Boundary terms in a cluster bound for the spinless model with two repulsions on the two-leg ladder at n = 1/2

Spinless fermions move on an infinite one-dimensional lattice with sites A and B in each cell. Each cell's bonds, with the far end's cell offset in brackets, are of three types:
  α (legs): A–A(1), B–B(1), with t = 1, V = 3
  β (rungs): A–B, with t = 2, V = 3
  γ (farther pairs): A–B(1), B–A(1), with t = 0, V = 0.75
Each site has five bonds.

  H = Σ_bonds [−t T_ij + V q_i q_j],

with T_ij = c†_i c_j + h.c. and q_i = n_i − ½. There are n = 1/2 fermions per site, or 1 per cell, and e is the ground-state energy per site.

Take the cluster A0 A1 B1 A2 B2 A3, with sites numbered 1 to 6 in that order. Sites are named by position, so B1 is site B of cell 1. Which equalities between the means of equivalent operators raise its lower bound on e most, once the weights of H's own terms are optimized?

Bounds are rounded outwards (lower ones down, upper ones up). Gaps and percentages come from the printed numbers.

Averaging a ground state over the lattice's symmetries keeps its energy and gives equivalent terms equal means. All sites are equivalent. So if a cluster operator h has the same total coefficient, for each type of term, as one cell of H, then 2e = ⟨h⟩, which is at least the lowest level λ of h over all sectors of particle number. Particle–hole symmetry makes a chemical potential unnecessary. A cluster's means refer to the lowest state of h, or to a mixture if there are several. The cluster has the bonds α 12 24 35 46, β 23 45, γ 13 25 34 56. Equal weights give
  h = −0.5(T_12 + T_24 + T_35 + T_46) − (T_23 + T_45) + 1.5(q_1 q_2 + q_2 q_3 + q_2 q_4 + q_3 q_5 + q_4 q_5 + q_4 q_6) + 0.375(q_1 q_3 + q_2 q_5 + q_3 q_4 + q_5 q_6),
and e ≥ −1.6908. The largest sector has 20 states. Some of the means that should agree are (uncertified)
  T_12 0.674, T_24 0.063, T_35 0.514;
  q_1 q_2 −0.176, q_2 q_4 −0.071, q_3 q_5 −0.134;
  q_1 q_3 0.087, q_2 q_5 0.068.
The optimized weights round to
  h = −1.3 T_24 − 0.7 T_35 − 2(T_23 + T_45)/2 + 4.58(q_1 q_2 + q_4 q_6)/2 + 0.32 q_2 q_4 + 1.1 q_3 q_5 + 3(q_2 q_3 + q_4 q_5)/2 + 3.71(q_1 q_3 + q_5 q_6)/2 − 2.21(q_2 q_5 + q_3 q_4)/2.
With 0, 1, 2, … fermions the lowest levels are about 2.62, −0.99, −3.015, −3.037, −3.015, −0.99, 2.62. The proved minimum gives e ≥ −3.0366/2 = −1.5183. A separate certificate, not shown, has less rounded coefficients, and its own minimum over all particle numbers gives −1.5181.

Upper bounds come from trial states. Uncorrelated sites, filled at random, have energy 0. A Hartree–Fock state in a doubled cell (densities that differ by up to 0.68 on equivalent sites) gives e ≤ −1.4466. A matrix-product state of bond dimension 16 gives e ≤ −1.4692. A gap is the distance from a lower bound to −1.4692, relative to the energy 1.4692 gained over the uncorrelated sites.

If operators F and G are equivalent in the lattice, a multiple of F − G may be added to h, and the best one forces ⟨F⟩ = ⟨G⟩. Below, operators are averaged over the permutations generated by (1 6)(2 4)(3 5). For the three types of operator whose means disagree most, among simple ones on up to three orbitals, imposing just the most violated relation gives
  q_2 T_56 − q_1 T_34, with mean 0.059: e ≥ −1.5010;
  q_1 T_25 − q_3 T_56, with mean 0.052: e ≥ −1.5146;
  q_2 T_34 − q_2 T_13, with mean 0.050: e ≥ −1.5024.
Each step below makes such trials and keeps the best, reoptimizing all coefficients. An arrow is a translation, and ~ another symmetry.
step | F | G | their sites | ⟨F⟩, ⟨G⟩ before | both after | lower bound | its rise as a share of the starting gap
1 | q_2 T_56 | q_1 T_34 | A1 B2 A3 → A0 B1 A2 | 0.005, −0.054 | −0.027 | −1.5010 | 35%
2 | q_3 T_25 | q_2 T_13 | B1 A1 B2 ~ A1 A0 B1 | −0.020, −0.062 | −0.002 | −1.4923 | 18%
3 | q_1 T_25 | q_3 T_56 | A0 A1 B2 ~ B1 B2 A3 | 0.045, 0.035 | 0.034 | −1.4917 | 1.2%

Optimizing the weights of H's terms imposes 5 relations and gives −1.5181. Whole families add to that:
family | more relations | lower bound | share of that gap closed
+ q_k T_ij | 4 | −1.4917 | 54%
+ the families on up to three orbitals together | 4 | −1.4917 | 54%
The single family's largest mismatch at the optimized weights is q_2 T_56 0.005 against q_1 T_34 −0.054.
The last row took <0.1 s from a warm start, and the three chosen relations reach 100% of its gain over their starting point.

The gap 0.0225 of the best bound splits among the terms of H by the difference of their uncertified means:
term | coefficient per site | mean in the bound | in the best trial state | part of the gap
T_ij on α bonds | −1 | 0.0433 | 0.0557 | −0.012
q_i q_j on α bonds | 3 | −0.1104 | −0.0951 | 0.046
T_ij on β bonds | −1 | 0.8304 | 0.8345 | −0.004
q_i q_j on β bonds | 1.5 | −0.2451 | −0.2414 | 0.006
q_i q_j on γ bonds | 0.75 | 0.1080 | 0.0909 | −0.013

Result: −1.4917 ≤ e ≤ −1.4692, a gap of 1.5%. The lower bound comes from step 3, by a separate certificate that is not shown. The best mean-field energy found, −1.4466, is too high by 0.0226 to 0.0451.